A lower bound worked in full for HCPH⁻ with its H1–C–P–H2 dihedral at 120°, (4e, 3o)

The model geometry is planar Cs, with these bond lengths in Å: C–P 1.70; C–H1 1.13; P–H2 1.47. Angles: H1–C–P 101°, H2–P–C 102°. Dihedral: H1–C–P–H2 180°. From there the two halves turn rigidly about C–P, until the dihedral H1–C–P–H2 is 120°. H is the Coulomb Hamiltonian of 4 electrons in the 3 natural orbitals of a singlet CASSCF/cc-pVDZ solution, with 10 inner orbitals kept full.

Orbitals (main atomic weights):
1: σ(C–P, C–H1); C 2s 54%, C 2p 16%
2: π(C–P); P 3p 61%, C 2p 36%
3: π*(C–P); C 2p 58%, P 3p 35%

With E_pq = Σ_σ a†_pσ a_qσ, and leaving out the constant energy of the nuclei and inner orbitals, H = Σ h_pq E_pq + ½ Σ (pq|rs)(E_pq E_rs − δ_qr E_ps). The integrals below, rounded to whole millihartrees (mEh), define this finite model, whose lower bounds say nothing about the continuum. Those not related to them by permutation symmetry are zero.
h₁₁ = −1444, h₂₂ = −1064, h₃₃ = −986, h₁₂ = −19, h₁₃ = 8, h₂₃ = 136
(11|11) = 461, (22|22) = 358, (33|33) = 386, (11|22) = 334, (11|33) = 378, (22|33) = 356
(12|12) = 29, (13|13) = 53, (23|23) = 100
(11|12) = −10, (11|13) = −4, (11|23) = −82, (12|13) = −23, (12|22) = 2, (12|23) = −2, (12|33) = 4, (13|22) = −3, (13|23) = 9, (13|33) = −16, (22|23) = −8, (23|33) = −44

Enclose its lowest singlet energy E by a trial state and a certificate short enough to check.

Energy bounds are rounded outwards (lower ones down, upper ones up), and floors on eigenvalues are rounded down. Gaps come from the printed energies.

The determinant Φ with occupations |220⟩ has E₀ = 2h₁₁ + 2h₂₂ + (11|11) + (22|22) + 4(11|22) − 2(12|12) = −2919. These orthogonal functions have its spin:
E₃₂²Φ/2, with coupling to Φ (23|23) = 100, lies −2h₂₂ + 2h₃₃ − (22|22) + (33|33) − 4(11|22) + 4(11|33) + 2(12|12) − 2(13|13) = 312 above it
E₃₁²Φ/2, with coupling to Φ (13|13) = 53, lies −2h₁₁ + 2h₃₃ − (11|11) + (33|33) − 4(11|22) + 4(22|33) + 2(12|12) − 2(23|23) = 787 above it
On Φ and these, H − E₀ has the lower triangle [0; 100, 312; 53, 29, 787]. The coefficients 1, −0.29, −0.05 give E ≤ −2919 − 34.2523/1.0866 ≤ −2950.52. Full CI, which is numerically exact, gives E ≤ −2950.543, so the correlation energy E₀ − E is 31.543 mEh.

On 4 electrons, H is a sum over pairs of K = (h + h′)/3 + v, where h and h′ act on the pair's two electrons and v is their repulsion. A singlet has on average 3 singlet and 3 triplet pairs. Each costs at least K's lowest eigenvalue for its spin (the D condition). The normalized pair 11 has 2×(−1444)/3 + 461 = −501.7, and 12 has (−1444 − 1064)/3 + 334 ± 29. Here are K's blocks, as rounded lower triangles, each with a floor on its eigenvalues that was proved by exact elimination.
Singlet 11, 12, 13, 22, 23, 33: [−501.7; −23.1, −473.0; −1.9, −59.7, −379.0; 29.0, −6.1, −2.8, −351.3; −32.5, −2.3, 6.7, 52.8, −227.3; 53.0, 12.7, −18.9, 100.0, 1.9, −271.3] ≥ −533.3
Triplet 12, 13, 23: [−531.0; −13.7, −485.0; −1.7, −11.3, −427.3] ≥ −535.0
So E ≥ −3×533.3 − 3×535.0 = −3204.9, a gap of 806% of the correlation energy.

Holes give the Q condition. The full shell has the Fock elements F₁₁ = −1444 + 461 + 2×334 − 29 + 2×378 − 53 = 359, F₂₂ = −1064 + 358 + 2×334 − 29 + 2×356 − 100 = 545, F₃₃ = −986 + 386 + 2×378 − 53 + 2×356 − 100 = 715, F₁₂ = −28, F₁₃ = −16 and F₂₃ = −57, and the energy tr(h + F) = −1875. Its 2 holes have −F for h and the same repulsion, and form one singlet pair.
Singlet 11, 12, 13, 22, 23, 33: [−257.00; 25.46, −541.00; 16.97, −48.00, −643.00; 29.00, 42.43, −2.83, −732.00; −32.53, 11.00, 41.00, 69.30, −804.00; 53.00, 12.73, 0, 100.00, 18.38, −1044.00] ≥ −1075.55
So E ≥ −1875 − 1075.55 = −2950.55, which is exact but for rounding, since any state of one pair is allowed.